Temple and Schur bounds for Ni₃ as a triangle

All 3 sites are Ni²⁺ (s = 1). H = Σ J Sᵢ·Sⱼ over 3 bonds (model values, cm⁻¹):
J = 16 on 2–3
J = 14 on 1–3
J = 10 on 1–2
Bound E(S), the lowest energy of total spin S, and find the ground state's spin.

Bounds are rounded outwards (lower ones down, upper ones up), and the squared elements w and the terms of Schur's sum are rounded up. Errors and differences come from the printed numbers.

With S(…) summing spins, H is H₀ = 10 S₁·S₂ + 14 S(1,2)·S₃ plus V = 2 S₂·S₃. If S(1,2) has spin a, H₀ has Kambe's levels ε = −2 a(a+1) + 7 S(S+1) − 34. Also 2 S₂·S₃ ≥ −2×1×(1 + 1) = −4.

By Weyl, a sector's nth level is at least its nth ε − 4; ρ is this bound for n = 2. Its first Kambe state has ⟨H⟩ = η ≥ E, where each bond of V adds J × projection factors × the dot product of the groups it joins. V's squared elements w to other states follow from 6j symbols, and only nonzero ones are listed. Temple gives E ≥ η − Σw/(ρ − η) if η < ρ. The Schur complement gives E ≥ L if L < ρ and Σ w/(ε − 4 − L) ≤ η − L.

S = 1, 3 multiplets: a = 2 at ε = −32, 1 at −24, 0 at −20.
  η = −32 + 2×(1/2)×(−3) = −35, and ρ = −28.
  To a = 1 at −24: w = 2²×5/12 < 1.667
  Temple: E ≥ −35 − 1.667/7 ≥ −35.239.
  Schur: L = −35.231 works, as 1.667/7.231 ≤ 0.2306 ≤ 0.231.

S = 0, 1 multiplet: a = 1 at ε = −38.
  η = −38 + 2×(1/2)×(−2) = −40, which is E.

Diagonalization certifies −35.1698 ≤ E(1) ≤ −35.1697. Errors from that upper end, relative to η − E ≈ −35 + 35.1697 = 0.1697, with Schur and Ritz keeping the lowest Kambe states exactly:
  Weyl: ≥ −36 (489%)
  Temple: ≥ −35.239 (41%)
  1 state: ≥ −35.231 (36%), ≤ −35 (100%)
  2 states: ≥ −35.1720 (1.4%), ≤ −35.1639 (3.4%)
Second-order perturbation theory, −35 − 1.667/8 ≈ −35.208, is too low by 23% of η − E.

For other spins Weyl gives E(2) ≥ −8 from a = 2, E(3) ≥ 34 from a = 2. So S = 0 is lowest, by between −35.1698 + 40 = 4.8302 and −35.1697 + 40 = 4.8303 cm⁻¹.